First stop band of a dielectric stack of six layers

An infinite stack of period 1 has thicknesses d = 0.1, 0.35, 0.05, 0.15, 0.15 and 0.2 and permittivities ε = 1, 2.25, 5, 12, 2 and 4. Let ν be the period over the vacuum wavelength, and λ = (2πν)². At normal incidence −(p u′)′ = λ w u, with p = 1 and w = ε. Bound the edges ν₁ and ν₂ of the first gap.

Bounds are rounded outwards (lower ones down, upper ones up). Percentages come from the printed numbers, and those after “at least” are rounded down.

The edges are the two lowest antiperiodic eigenvalues λⱼ = 1/xⱼ, and by Hadamard's theorem the period's transfer matrix has (2 + tr T)/4 = Π(1 − λxⱼ). A layer with r = d/p, m = wd and φ² = λrm multiplies (u, pu′) by [[cos φ, r sin φ/φ], [−λm sin φ/φ, cos φ]]. The running product T is a power series with exact rational coefficients, shown here cut short and rounded:

through layer | r | m | T₁₁ | T₁₂ | T₂₁ | T₂₂
1 | 0.1 | 0.1 | 1 − 0.005λ + 4.1667×10⁻⁶λ² | 0.1 − 0.00016667λ | −0.1λ + 0.00016667λ² | 1 − 0.005λ + 4.1667×10⁻⁶λ²
2 | 0.35 | 0.7875 | 1 − 0.17781λ + 0.0055248λ² | 0.45 − 0.031776λ | −0.8875λ + 0.054061λ² | 1 − 0.22156λ + 0.0076074λ²
3 | 0.05 | 0.25 | 1 − 0.22844λ + 0.0094381λ² | 0.5 − 0.045771λ | −1.1375λ + 0.10458λ² | 1 − 0.34031λ + 0.017177λ²
4 | 0.15 | 1.8 | 1 − 0.53406λ + 0.066680λ² | 0.65 − 0.17107λ | −2.9375λ + 0.75033λ² | 1 − 1.3753λ + 0.18904λ²
5 | 0.15 | 0.3 | 1 − 0.99719λ + 0.19464λ² | 0.8 − 0.39311λ | −3.2375λ + 0.97889λ² | 1 − 1.5928λ + 0.27286λ²
6 | 0.2 | 0.8 | 1 − 1.7247λ + 0.48852λ² | 1 − 0.78101λ | −4.0375λ + 2.0570λ² | 1 − 2.3128λ + 0.73291λ²

The full, unrounded product has
(2 + tr T)/4 ≈ 1 − 1.009375 λ + 0.305357 λ² − 0.0361951 λ³ + 0.00228018 λ⁴ − 8.90231×10⁻⁵ λ⁵ + …

The xⱼ are the Green's operator's eigenvalues, all positive, and Newton's identities give its traces sₙ = Σ xⱼⁿ:
s₁ = Σr Σm/4 = 1×4.0375/4 = 1.009375
s₂ ≈ 1.009375 s₁ − 0.305357 × 2 ≈ 0.408124
s₃ ≈ 1.009375 s₂ − 0.305357 s₁ + 0.0361951 × 3 ≈ 0.212316
s₄ ≈ 1.009375 s₃ − 0.305357 s₂ + 0.0361951 s₁ − 0.00228018 × 4 ≈ 0.117097
s₅ ≈ 1.009375 s₄ − 0.305357 s₃ + 0.0361951 s₂ − 0.00228018 s₁ + 8.90231×10⁻⁵ × 5 ≈ 0.0662783

Since x₁ ≤ s₁, ν₁ ≥ 0.158 (Lyapunov, Krein). The ratio sₙ/sₙ₋₁ bounds x₁ from below, being a weighted mean of the xⱼ. Likewise the roots of (s₃ − xs₂)(s₅ − xs₄) = (s₄ − xs₃)² are Ritz values, and bound x₁ and x₂ from below. From these s₂ to s₅, x² − 0.80685x + 0.13283 ≈ 0, so x₁ ≥ 0.57640 and x₂ ≥ 0.230. Each leaves less of s₅ for the other: x₁⁵ + x₂⁵ ≤ s₅, with x₂ ≤ x₁, gives x₁ ≤ 0.58000 and x₂ ≤ 0.306. The exact traces confirm all four. Without rounding, in terms of ν = 1/(2π√x), and ending at other traces, against a true gap of about 0.1012827 (uncertified, from the roots of 2 + tr T):

last trace | ν₁ | ν₂ | share of the gap proved
1 | ≥ 0.158 | ≥ 0.224 | none
2 | [0.199, 0.251] | ≥ 0.236 | none
3 | [0.206, 0.221] | ≥ 0.247 | 25.7%
4 | [0.2081, 0.2129] | [0.260, 0.500] | 46.5%
5 | [0.20898, 0.20964] | [0.288, 0.332] | 77.4%
6 | [0.209159, 0.209212] | [0.3052, 0.3135] | 94.8%
7 | [0.2091753, 0.2091792] | [0.3095, 0.3110] | 99.1%
8 | [0.2091765, 0.2091768] | [0.31030, 0.31054] | 99.8%
9 | [0.2091765, 0.2091767] | [0.310434, 0.310472] | 99.97%

Nine traces take 48 ms and forbid 0.2091767 < ν < 0.310434, a band 39% as wide as its central frequency. By their upper bounds, the two edges supply at least 57% and 26% of s₁, and 91% and 8.5% of s₃. The travel time is Σ√(rm) ≈ 0.100 + 0.525 + 0.112 + 0.520 + 0.212 + 0.400, so Bragg's condition gives ν ≈ 0.268, inside the gap.